Local energies for the spin-3/2 XXZ model on a star with three arms

The bonds ⟨ij⟩ are 1–2, 1–3, 1–4. H = Σ J [SᵢˣSⱼˣ + SᵢʸSⱼʸ + Δ SᵢᶻSⱼᶻ], in the sector whose total Sᶻ is N below its maximum. Enclose the lowest eigenvalue E₀ for
  (a) N = 3; J = 4; Δ = 1/2
  (b) N = 3; J = 4; Δ = 0

Bounds are rounded outwards (lower ones down, upper ones up). Percentages come from the rounded numbers as printed.

(a) Turn site 1 by π about z, which reverses the sign of the transverse terms (Marshall). Label each site by its number m of steps down from Sᶻ = 3/2, and write each coefficient as ψ times the root of the product of the binomial coefficients C(3, m). No off-diagonal element is positive, so by Perron–Frobenius some ground state is nonnegative and has every symmetry. Up to the site permutations (2 3 4) and (2 3), the amplitudes (with their weights) are ψ₁ on 3000 (1), ψ₂ on 2100 (27), ψ₃ on 1200 (27), ψ₄ on 1110 (81), ψ₅ on 0300 (3), ψ₆ on 0210 (54), ψ₇ on 0111 (27). The weight w counts the configurations that share an amplitude, times that product. H is symmetric for the squared norm Σ wψ², and ⟨H⟩ = Σ wψ(Hψ)/Σ wψ². On the amplitudes, H acts as
  (Hψ)₁ = −(27/2)ψ₁ − 54ψ₂
  (Hψ)₂ = −2ψ₁ − (7/2)ψ₂ − 8ψ₃ − 24ψ₄
  (Hψ)₃ = −8ψ₂ + (5/2)ψ₃ − 2ψ₅ − 12ψ₆
  (Hψ)₄ = −8ψ₂ + (5/2)ψ₄ − 8ψ₆ − 6ψ₇
  (Hψ)₅ = −18ψ₃ + (9/2)ψ₅
  (Hψ)₆ = −6ψ₃ − 12ψ₄ + (9/2)ψ₆
  (Hψ)₇ = −18ψ₄ + (9/2)ψ₇
The row sums are −135/2, −75/2, −39/2, −39/2, −27/2, −27/2, −27/2, so E₀ ≥ −135/2 (Gershgorin).

For any positive ψ, the lowest level is a weighted average of the entry-by-entry ratios Hψ/ψ, as the overlap of ψ with that nonnegative ground state shows. So the least ratio is a lower bound (Barta), while ⟨H⟩ is an upper bound. ψ = (6, 2, 1, 1, 1, 1, 1) gives Hψ = (−189, −51, −55/2, −55/2, −27/2, −27/2, −27/2), with ratios −31.5, −25.5, −27.5, −27.5, −13.5, −13.5, −13.5. The least gives E₀ ≥ −63/2 = −31.5, and ⟨H⟩ = (−1134 − 2754 − 1485/2 − 4455/2 − 81/2 − 729 − 729/2)/(36 + 108 + 27 + 81 + 3 + 54 + 27) = −333/14 ≤ −23.7857.

ψ = (8, 2, 1, 1, 1, 1, 1) gives Hψ = (−216, −55, −55/2, −55/2, −27/2, −27/2, −27/2), with ratios −27, −27.5, −27.5, −27.5, −13.5, −13.5, −13.5. The least gives E₀ ≥ −55/2 = −27.5, and ⟨H⟩ = (−1728 − 2970 − 1485/2 − 4455/2 − 81/2 − 729 − 729/2)/(64 + 108 + 27 + 81 + 3 + 54 + 27) = −4401/182 ≤ −24.1813.

ψ = (53, 12, 5, 5, 3, 3, 3) gives Hψ = (−2727/2, −308, −251/2, −251/2, −153/2, −153/2, −153/2), with ratios of about −25.73, −25.67, −25.1, −25.1, −25.5, −25.5, −25.5. The least gives E₀ ≥ −2727/106 ≥ −25.7265, and ⟨H⟩ = (−144531/2 − 99792 − 33885/2 − 101655/2 − 1377/2 − 12393 − 12393/2)/(2809 + 3888 + 675 + 2025 + 27 + 486 + 243) ≤ −25.5200.

Hence −25.7265 ≤ E₀ ≤ −25.5200, a gap of 1.7% of the trial energy's depth below the best unsymmetrized configuration (at −27/2). Numerically (uncertified) E₀ ≈ −25.5235, so the lower bound has 98% of the slack.

(b) Now
  (Hψ)₁ = −54ψ₂
  (Hψ)₂ = −2ψ₁ − 8ψ₃ − 24ψ₄
  (Hψ)₃ = −8ψ₂ − 2ψ₅ − 12ψ₆
  (Hψ)₄ = −8ψ₂ − 8ψ₆ − 6ψ₇
  (Hψ)₅ = −18ψ₃
  (Hψ)₆ = −6ψ₃ − 12ψ₄
  (Hψ)₇ = −18ψ₄
The row sums are −54, −34, −22, −22, −18, −18, −18, so E₀ ≥ −54.

ψ = (6, 3, 2, 2, 2, 2, 2) gives Hψ = (−162, −76, −52, −52, −36, −36, −36), with ratios of about −27, −25.33, −26, −26, −18, −18, −18. The least gives E₀ ≥ −27, and ⟨H⟩ = (−972 − 6156 − 2808 − 8424 − 216 − 3888 − 1944)/(36 + 243 + 108 + 324 + 12 + 216 + 108) = −8136/349 ≤ −23.3123.

ψ = (16, 7, 4, 4, 3, 3, 3) gives Hψ = (−378, −160, −98, −98, −72, −72, −72), with ratios of about −23.625, −22.86, −24.5, −24.5, −24, −24, −24. The least gives E₀ ≥ −49/2 = −24.5, and ⟨H⟩ = (−6048 − 30240 − 10584 − 31752 − 648 − 11664 − 5832)/(256 + 1323 + 432 + 1296 + 27 + 486 + 243) ≤ −23.8168.

ψ = (45, 20, 12, 12, 9, 9, 9) gives Hψ = (−1080, −474, −286, −286, −216, −216, −216), with ratios of about −24, −23.7, −23.83, −23.83, −24, −24, −24. The least gives E₀ ≥ −24, and ⟨H⟩ = (−48600 − 255960 − 92664 − 277992 − 5832 − 104976 − 52488)/(2025 + 10800 + 3888 + 11664 + 243 + 4374 + 2187) ≤ −23.8342.

Hence −24 ≤ E₀ ≤ −23.8342, a gap of 0.70% of the trial energy's depth below the best unsymmetrized configuration (at 0). Numerically E₀ ≈ −23.8347, so the lower bound has over 99% of the slack.